The second electron miniband of a CdZnSe/ZnSe superlattice with six layers in 21.3 nm

At zero in-plane momentum, an electron's envelope u(z) has H = −(d/dz) p (d/dz) + V, with p = (38.1/m) meV nm² for a relative mass m. These model layers repeat without end:

layer | material | d (nm) | V (meV) | m
1 | ZnSe | 2 | 250 | 0.16
2 | Cd0.3Zn0.7Se | 6 | 0 | 0.14
3 | ZnSe | 1.5 | 250 | 0.16
4 | Cd0.3Zn0.7Se | 6 | 0 | 0.14
5 | ZnSe | 0.8 | 250 | 0.16
6 | Cd0.3Zn0.7Se | 5 | 0 | 0.14

Enclose miniband 2 for all Bloch vectors, in meV.

All bounds are rounded outwards (lower ones down, upper ones up). Widths, gaps and percentages come from the printed bounds.

A free (Neumann) cut lets u jump, so it can only lower the levels. A hard (Dirichlet) one forces u = 0, and can only raise them. Neither leaves any dependence on the Bloch vector. Cutting all six interfaces leaves boxes with levels V + p(jπ/d)², from j = 0 if free and j = 1 if hard. Here p ≈ 238.125, 272.14, 238.125, 272.14, 238.125, 272.14 and pπ²/d² ≈ 587.5, 74.61, 1045, 74.61, 3672, 107.4. Rounded outwards, the free levels start 0, 0, 0 and the hard ones 75, 75, 108.

Cutting through the middles of layers 1, 3 and 5 leaves three wells.

between layers | lowest free levels ≥ | lowest hard levels ≤
1 and 3 | 31.8, 126.3 | 46.8, 186.9
3 and 5 | 25.6, 115.3 | 52.6, 210.3
5 and 1 | 33.8 | 67.8

Sorted, these put miniband 2 in [31.8, 52.6] and miniband 3 above 33.8, which doesn't separate them.

Each level is certified by a count. A layer's solution with end values u and w gives ⟨H − E⟩ = a(u² + w²) − 2buw, where q = √(|E − V|/p), a = pq cot qd and b = pq/sin qd (hyperbolic if E < V). Adding these forms gives an exact Schur complement, a cyclic matrix in which neighbouring interfaces couple by −b (the last by +b if u is antiperiodic). So the levels below E number Σ ⌊qd/π⌋, over layers with E > V, plus that matrix's negative pivots (Wittrick–Williams).

By Floquet theory the bottom of miniband 2 is the second antiperiodic level. At E = 37.3, with p and q unrounded in the later columns:

layer | E − V | q | qd | a | b
1 | −212.7 | 0.9451 | 1.890 | 235.56 | 69.57
2 | 37.3 | 0.3702 | 2.221 | −76.67 | 126.61
3 | −212.7 | 0.9451 | 1.418 | 253.12 | 115.85
4 | 37.3 | 0.3702 | 2.221 | −76.67 | 126.61
5 | −212.7 | 0.9451 | 0.756 | 352.33 | 271.08
6 | 37.3 | 0.3702 | 1.851 | −29.00 | 104.84

From the interface before layer 1, the diagonal is 206.56, 158.89, 176.45, 176.45, 275.66, 323.33 and the corner entry 104.84. These rounded entries have pivots 207, 135, 58.1, −54.5, 570, 6.2, of the same signs as the exact ones, so the count is 0 + 1 = 1 and the bottom is above 37.3.

The top of miniband 2 is the second periodic level. At E = 41.1:

layer | E − V | q | qd | a | b
1 | −208.9 | 0.9366 | 1.873 | 233.82 | 70.18
2 | 41.1 | 0.3886 | 2.332 | −100.70 | 146.03
3 | −208.9 | 0.9366 | 1.405 | 251.61 | 116.47
4 | 41.1 | 0.3886 | 2.332 | −100.70 | 146.03
5 | −208.9 | 0.9366 | 0.749 | 351.38 | 271.53
6 | 41.1 | 0.3886 | 1.943 | −41.30 | 113.54

From the interface before layer 1, the diagonal is 192.52, 133.12, 150.91, 150.91, 250.68, 310.08 and the corner entry −113.54. These rounded entries have pivots 193, 108, −47.4, 437, 202, −1.4, of the same signs as the exact ones, so the count is 0 + 2 = 2 and the top is below 41.1.

Bisecting on the same count gives the levels for each choice of cut:

cut at | bottom ≥ | top ≤ | excess over the last row's width | time
every interface | 0 | 75 | 1927% | –
every barrier | 31.8 | 52.6 | 462% | 0.3 s
middle of layer 1 only | 36.77 | 42.26 | 48% | 70 ms on average
middle of layer 2 only | 37.1 | 54.2 | 362% | –
middle of layer 3 only | 34.04 | 43.00 | 142% | –
middle of layer 4 only | 32.4 | 47.2 | 300% | –
middle of layer 5 only | 35.1 | 48.7 | 268% | –
middle of layer 6 only | 37.36 | 42.14 | 29% | –
no cut | 37.38 | 41.08 | – | 75 ms

The free cut in layer 3 loses about 3.3 at the bottom. Adding γu² just after it and subtracting γu² just before it changes nothing in the uncut crystal, but makes the bound 36.62 at γ = −99, 37.38 at γ = −200 and 35.86 at γ = −400 meV nm. These γ are chosen from the uncut crystal's edge state, as about half, once and twice its p(du/dz)/u ≈ −198 there.

With no cut, the bottom is also at most 37.39 and the top at least 41.07, so the width lies in [3.68, 3.70]. Miniband 1 ends in [30.85, 30.86], so the gap below lies in [6.52, 6.54]. Miniband 3 starts in [54.18, 54.19], so the gap above lies in [13.10, 13.12].